Closed-walk bounds for the Γ-matrix Kitaev model on a bond-depleted triangular lattice, K = (1, 1, 1, 3)

Spins 3/2, each with five anticommuting Hermitian matrices Γ that square to 1, sit on an infinite triangular lattice with 1/3 of its bonds removed. Its 2D cell has eight sites (A1 to A4, B1, B2, C1, C2), and A2(−1,0) is A2 shifted by (−1,0) cells. Each cell's 16 bonds form four symmetry classes:
class 1, K₁ = 1: A1–A2, A1–A2(−1,0), A3–A4, A3–A4(−1,0) (making chains)
class 2, K₂ = 1: A1–B2, A2–B1, A3–B2(0,−1), A4–B1 (making three-site paths)
class 3, K₃ = 1: A1–C1, A2–C2(0,1), A3–C1, A4–C2 (making three-site paths)
class 4, K₄ = 3: A1–B1(−1,0), A2–B2, A3–B1, A4–B2(1,−1) (making three-site paths)
A site uses a different Γ for each of its bonds in H = Σ K ΓᵢΓⱼ. Bound the ground-state energy per site, e, without assuming a flux sector.

Bounds are rounded outwards (lower ones down, upper ones up). Gaps come from the printed bounds.

Kitaev's mapping turns H into free Majorana fermions with conserved bond signs uᵢⱼ = −uⱼᵢ = ±1. For the best signs, e = −⟨|ε|⟩/2, averaged over the eigenvalues ε of Mᵢⱼ = iKuᵢⱼ. Row sums show |ε| ≤ 8. The moments μₙ = ⟨εⁿ⟩ count closed walks, and odd loops cancel against their reverses. Let w₁, w₂, w₃, w₄ be the mean product of iu around these loops, from −1 (π flux) to 1:
w₁: A1–A2–A1(1,0)–B1–A3–C1, four hexagons a cell
w₂: A1–B2–A2–B1–A3–C1, four hexagons a cell
w₃: A1–A2–B1–A3–A4(−1,0)–B1(−1,0), two hexagons a cell
w₄: A1–A2–B1–A4–A3–C1, four hexagons a cell
With ΣK² = 13 at A1, 20 at B1 and 2 at C1,
  μ₂ = 12
  μ₄ = 287
  μ₆ = 7782 + 54w₁ + 54w₂ + 27w₃ + 6w₄
  μ₈ = 224169 + 3672w₁ + 4176w₂ + 2520w₃ + 472w₄ + 2312v
where −1 ≤ v ≤ 1 averages the 36 further loops a cell that 8 steps can trace.

Cauchy–Schwarz gives e ≥ −√μ₂/2 ≥ −1.7321. An even polynomial that touches t = |ε| from above at 2 and 5 uses more:
  5900 + 2211t² − 68t⁴ + t⁶ − 6860t = (t − 2)²(t − 5)²(59 + 14t + t²) ≥ 0.
Averaging gives 6860⟨|ε|⟩ ≤ 20698 + 54w₁ + 54w₂ + 27w₃ + 6w₄, which is at most 20839, at w₁ = 1, w₂ = 1, w₃ = 1 and w₄ = 1. So e ≥ −2977/1960 > −1.5189.

For a trial sector, take u = 1 along each bond as listed, but −1 on A3–A4 and A3–A4(−1,0), repeated in every cell. Then w₁ = 1, w₂ = 1, w₃ = 1 and w₄ = −1, and this sector has μ₄ = 287 and μ₆ = 7911. Hölder's inequality gives e ≤ −√(μ₂³/μ₄)/2 ≤ −1.2268, and polynomials under |ε| of degree 8, 12 and 60 give −1.3226, −1.3739 and −1.4297. An uncertified band sum is −1.4334.

Any even polynomial above |ε| on [0, 8] bounds e from below once every loop is given its worst flux. A linear program picks one of each degree, and Sturm's theorem checks it. The last two columns describe the uncertified optimum, and like the gap they use the loop relations.
degree | loop types | e ≥ | with loop relations | relative gap to −1.4297 | touches at t | w₁, w₂, w₃, w₄
2 | 0 | −1.7321 | −1.7321 | 21% | 3.5 | –
4 | 0 | −1.6453 | −1.6453 | 15% | 3.0, 8.0 | –
6 | 4 | −1.5125 | −1.5125 | 5.8% | 1.8, 5.3 | 1, 1, 1, 1
8 | 15 | −1.5009 | −1.4970 | 4.7% | 1.6, 5.2, 8.0 | 1, 1, 1, 1
10 | 53 | −1.4725 | −1.4655 | 2.5% | 1.2, 4.3, 5.8 | 1, 1, 1, −1
12 | 303 | −1.4709 | −1.4625 | 2.3% | 1.2, 4.2, 5.8, 8.0 | 1, 1, 1, −1
The 5066 loop relations at degree 12 are among the linear inequalities that follow when two loops' signs fix that of a third.

The best lower bound is the table's entry for degree 12 with loop relations, from a separate polynomial that isn't printed. So −1.4625 ≤ e ≤ −1.4297. The 0.0328 between the bounds is too wide for this energy argument to fix the sign of w₁, w₂ or w₃. Only w₁, w₂ and w₃ were tested in this way.